Exactly solvable pieces for the spin-1/2 Heisenberg model on the square-kagome lattice, J = (1, 1/2)

Spins 1/2 sit on the infinite square-kagome lattice (corner-sharing triangles around squares and octagons). Its 2D cell has six sites (A1, A2, B1 to B4), and B2(0,1) is B2 shifted by (0,1) cells. Each cell's twelve bonds form two symmetry classes:
class 1, J₁ = 1: A1–B1, A1–B2(0,1), A1–B3, A1–B4(0,1), A2–B1(−1,0), A2–B2(−1,0), A2–B3, A2–B4 (making a connected net)
class 2, J₂ = 1/2: B1–B2, B1–B3, B2–B4, B3–B4 (making squares)
H = Σ J Sᵢ·Sⱼ counts each bond once, with ħ = 1. Bound the ground-state energy per site, e.

Decimal bounds are rounded outwards (lower ones down, upper ones up). Gaps and percentages come from the printed numbers.

Let cₖ be the mean of ⟨S·S⟩ over class k. The classes have 4/3 and 2/3 bonds per site, so e = (4/3)c₁ + (1/3)c₂. An operator inequality on a small piece, averaged over its symmetry copies, constrains c₁ and c₂ in any state. Minimizing e under such constraints gives a lower bound. A piece's sites are numbered as listed, and a sum of spins shares its letter with its quantum number.

Single bonds allow −3/4 ≤ c₁, c₂ ≤ 1/4, so e ≥ −5/4, with the optimum c = (−3/4, −3/4).

Stars.
(a) On the four-arm star {A1, B1, B3, B2(0,1), B4(0,1)}, K = S₂+S₃+S₄+S₅ and T = S₁+K give S₁·K = (1/2)T(T+1) − (1/2)K(K+1) − 3/8, with minimum −3/2 at (K, T) = (2, 3/2) (next −1 at (1, 1/2), then 0 at (0, 1/2)). Its four bonds of class 1 give 4c₁ ≥ −3/2, which the last optimum's −3 violates.
(b) The four-arm star {B1, A1, B2, B3, A2(1,0)} has the levels of (a). Its bonds 1–2, 1–5 (class 1) and 1–3, 1–4 (class 2) give 2c₁ + 2c₂ ≥ −3/2, which the last optimum's −3 violates.
By (a) and (b), e = (1/4)(4c₁) + (1/6)(2c₁ + 2c₂) ≥ −3/8 − 1/4 = −5/8, now at c = (−3/8, −3/8).

Simplices.
(c) On the triangle {A1, B1, B3}, T = S₁+S₂+S₃ gives S₁·S₂ + S₁·S₃ + S₂·S₃ = (1/2)T(T+1) − 9/8, with minimum −3/4 at T = 1/2 (next 3/4 at 3/2). Its bonds 1–2, 1–3 (class 1) and 2–3 (class 2) give 2c₁ + c₂ ≥ −3/4, which the last optimum's −9/8 violates.
By (a) and (c), e = (1/6)(4c₁) + (1/3)(2c₁ + c₂) ≥ −1/4 − 1/4 = −1/2, now at c = (−3/8, 0).

Complete multipartite pieces.
(d) On the square {B1, B4, B2, B3} (opposite corners first), K = S₁+S₂, L = S₃+S₄ and T = K+L give K·L = (1/2)T(T+1) − (1/2)L(L+1) − (1/2)K(K+1), with minimum −2 at (K, L, T) = (1, 1, 0) (next −1 at (1, 1, 1)). Its four bonds of class 2 give 4c₂ ≥ −2, which the last optimum's 0 satisfies.
They gain nothing, as c = (−3/8, 0) still satisfies the one inequality kept for these pieces.

Pieces with weighted inner bonds.
(e) On the bow tie {A1, B1, B3, B2(0,1), B4(0,1)}, K = S₂+S₃, L = S₄+S₅, M = K+L and T = S₁+M give 2S₁·M + S₄·S₅ + S₂·S₃ = T(T+1) − M(M+1) + (1/2)L(L+1) + (1/2)K(K+1) − 9/4, with minimum −5/2 at (K, L, M, T) = (0, 1, 1, 1/2) and (1, 1, 2, 3/2) (next −3/2 at (0, 0, 0, 1/2) and (1, 1, 1, 1/2)), up to swapping like groups of sites. Its bonds 1–2, 1–3, 1–4, 1–5 (class 1) and 2–3, 4–5 (class 2), counted with their weights, give 8c₁ + 2c₂ ≥ −5/2, which the last optimum's −3 violates.
By (e), e = (1/6)(8c₁ + 2c₂) ≥ −5/12, now at c = (−1/4, −1/4).

Trial states give upper bounds.
Put B1, B2, B3 and B4 down and A1 and A2 up in every cell. Then 8 of 8 and 0 of 4 bonds are antiparallel, so c = (−1/4, 1/4) and e ≤ −1/4 = −0.25.
On each antiparallel bond, with i up and j down, now apply exp(−2iθ SˣᵢSʸⱼ), and write s = sin θ, u = cos θ. These gates commute, and a partner of spin S shortens a site's mean spin by u^(2S). Summing 2S over a site's partners gives m = 4 (A1, A2) and 2 (B1, B2, B3, B4). With g = uᵐ⁻¹, a gated bond's ⟨S·S⟩ is multiplied by gᵢgⱼ + s(gᵢ + gⱼ), and any other's by u^(2S) for each partner that its ends don't share:
  c₁ = −(1/4)u⁴ − (1/4)su − (1/4)su³
  c₂ = (1/4)u²
At s = 0.39, c ≈ (−0.3456, 0.2120) and e ≤ −0.3901.
Or isolate the bonds {A1, B1} and {A2, B3} and the bond {B2, B4}, repeated in every cell. Rotation-averaged ground states make all other bonds vanish. So e ≤ (−2 × 3/4 − 3/8)/6 = −5/16 = −0.3125.

Each row keeps the pieces above it, except in the last column. Gaps run from the exact fractions above to the −0.3901 of the gated state, relative to its magnitude.
pieces added | inequalities kept for these pieces (the strongest for each left side) | e ≥ | gap | e ≥ from these and single bonds
single bonds | 4 | −1.2500 | 220% | −1.2500
stars | 5 | −0.6250 | 60% | −0.6250
simplices | 1 | −0.5000 | 28% | −0.5834
complete multipartite pieces | 1 | −0.5000 | 28% | −1.1667
pieces with weighted inner bonds | 11 | −0.4167 | 6.8% | −0.4167
The last column also rests on:
  for simplices, e = (1/3)(−c₂) + (2/3)(2c₁ + c₂) ≥ −1/12 − 1/2 = −7/12
  for complete multipartite pieces, e = (4/3)c₁ + (1/12)(4c₂) ≥ −1 − 1/6 = −7/6
Of the inequalities kept in all rows together, 13 aren't printed above, as no bound in the table needs them.

So −0.4167 ≤ e ≤ −0.3901. With e ≤ −0.3901, the inequalities above force −0.375 ≤ c₁ ≤ −0.210; c₂ ≥ −0.330.

Varying J₂ alone also uses:
  6c₁ + 4c₂ ≥ −5/2, from weights 2 (1–2, 1–3, 1–4, 1–5) and 1 (2–3, 4–5) on the bow tie {B1, A1, B3, B2, A2(1,0)}
The bound is then a broken line:
J₂ | optimal c | e ≥
0 to 1/2 | (−3/8, 1/4) | −1/2 + (1/6)J₂
1/2 to 4/3 | (−1/4, −1/4) | −1/3 − (1/6)J₂
4/3 to 2 | (−1/12, −1/2) | −1/9 − (1/3)J₂